The one-dimensional soft-Coulomb model of [He–He–H]⁺

Four electrons on a continuous line repel by w(r) = 1/√(r² + 1), in atomic units. Fixed nuclei of charges 2, 2 and 1 at x = −2, 0 and 2 attract each with v(x) = −2/√((x + 2)² + 1) − 2/√(x² + 1) − 1/√((x − 2)² + 1). E is the lowest triplet, and E′ the second triplet. Nuclear repulsion is not included.

Bounds, including those on v, orbital energies and Onsager's cost, are rounded outwards (lower ones down, upper ones up). Gaps and the percentage recovered come from the printed numbers.

Cutting the line at ±17 with Neumann conditions can only lower E, and v ≥ −0.304 outside. With one, two, three or four electrons out there, their repulsion dropped and the rest bounded as below, the energy is at least −6.809 − 0.304 = −7.113, −5.338 − 2 × 0.304 = −5.946, −3.007 − 3 × 0.304 = −3.919 or −4 × 0.304 = −1.216. So a lower bound for |x| < 17 holds on the whole line, up to −7.113.

At the nuclei, v(−2) = −2 − 2/√5 − 1/√17 = −3.137, v(0) = −2/√5 − 2 − 1/√5 = −3.342 and v(2) = −2/√17 − 2/√5 − 1 = −2.379. Inside the cuts, orbitals 1 to 5 have energies of at least −3.007, −2.462, −1.922, −1.450, −1.085. Dropping w gives E ≥ −2 × 3.007 − 2.462 − 1.922 = −10.398.

Onsager: w is positive definite, so the four electrons with countercharges 1.3, 1.3 and 0.8 at −2, 0 and 2 have energy ≥ 0, self-terms included. In place of their repulsion, v becomes −0.7/√((x + 2)² + 1) − 0.7/√(x² + 1) − 0.2/√((x − 2)² + 1), at a cost of ½(4 + 1.3² + 1.3² + 0.8²)w(0) + 2.73w(2) + 1.04w(4) ≤ 5.484. The new levels inside the cuts give E ≥ −2 × 0.927 − 0.599 − 0.353 − 5.484 = −8.290, recovering 73% of w's effect (about 2.89).

A preliminary trial state gives E ≤ −7.5. Bazley's inequality w ≥ P[P(w + c)⁻¹P]⁻¹P − c holds for any projection P and shift c > 0. If P keeps the orbital products with energy under the cutoff −7.5 + 6c, all others stay at or above −7.5, and a finite matrix gives the bound. Projected singly, the pairs in the orbitals (1,1,2,3), even or odd under exchange, would trade means for harmonic means:
pair | number | ⟨w⟩ | 1/⟨1/(w + 0.02)⟩ − 0.02
(1,1) even | 1 | 0.717 | 0.642
(1,2) odd | 1.5 | 0.594 − 0.129 ≈ 0.465 | 0.418
(1,2) even | 0.5 | 0.594 + 0.129 ≈ 0.723 | 0.646
(1,3) odd | 1.5 | 0.495 − 0.049 ≈ 0.446 | 0.395
(1,3) even | 0.5 | 0.495 + 0.049 ≈ 0.544 | 0.420
(2,3) odd | 1 | 0.500 − 0.115 ≈ 0.385 | 0.309
First order is about −10.398 + 0.717 + 1.5 × 0.465 + 0.5 × 0.723 + 1.5 × 0.446 + 0.5 × 0.544 + 0.385 ≈ −7.296. The cutoff −7.38 keeps 141 triplets and gives −7.530. The best trial state's main configurations in the first eight orbitals have these uncertified weights.
orbitals | energy | in that matrix's lowest state | in the best trial state
(1,1,2,3) | −2 × 3.007 − 2.462 − 1.922 = −10.398 | 0.7654 | 0.7564
(1,1,2,5) | −2 × 3.007 − 2.462 − 1.085 = −9.561 | 0.1029 | 0.1071
(1,1,3,4) | −2 × 3.007 − 1.922 − 1.450 = −9.386 | 0.0713 | 0.0737
(1,1,2,4) | −2 × 3.007 − 2.462 − 1.450 = −9.926 | 0.0302 | 0.0299
(1,2,3,3) | −3.007 − 2.462 − 2 × 1.922 = −9.313 | 0.0063 | 0.0065
(1,2,2,4) | −3.007 − 2 × 2.462 − 1.450 = −9.381 | 0.0047 | 0.0048
(1,1,4,5) | −2 × 3.007 − 1.450 − 1.085 = −8.549 | 0.0042 | 0.0047
all others | – | 0.0150 | 0.0169

Rayleigh–Ritz with walls at ±17 gives upper bounds, and gaps are relative to w's effect, 2.89.
c | cutoff | Neumann states | lower | upper | gap | time
0.02 | −7.38 | 141 | −7.530 | −7.508 | 0.76% | 0.19 s
0.15 | −6.6 | 361 | −7.5197 | −7.5103 | 0.33% | 0.37 s
0.3 | −5.7 | 964 | −7.5154 | −7.5111 | 0.15% | 1.4 s
So −7.5154 ≤ E ≤ −7.5111. The trial state has ⟨Σw⟩ ≈ 2.66 and largest natural occupations 1.987, 1.003, 0.994, 0.012, with 1.545, 1.429 and 1.026 electrons nearest to x = −2, 0 and 2.

The same method encloses the other state.
state | bound without w (inside the cuts) | main orbitals and weight | lower | upper | minus E
second triplet | −9.926 | (1,1,2,4), 51% | −7.2030 | −7.1989 | [0.3081, 0.3165]

Moving the three nuclei gives:
spacings | nuclear repulsion | that plus E | E′ − E
1, 1 | 6w(1) + 2w(2) = 5.1371 | [−3.4523, −3.4458] | [0.2258, 0.2422]
1.5, 1.5 | 6w(1.5) + 2w(3) = 3.9607 | [−4.0692, −4.0606] | [0.2684, 0.2849]
2, 2 | 6w(2) + 2w(4) = 3.16835 | [−4.3471, −4.3427] | [0.3081, 0.3165]
2.5, 2.5 | 6w(2.5) + 2w(5) = 2.6206 | [−4.4587, −4.4528] | [0.2763, 0.2920]
3.5, 3.5 | 6w(3.5) + 2w(7) = 1.9312 | [−4.4869, −4.4805] | [0.1356, 0.1541]
The total falls at each step outwards.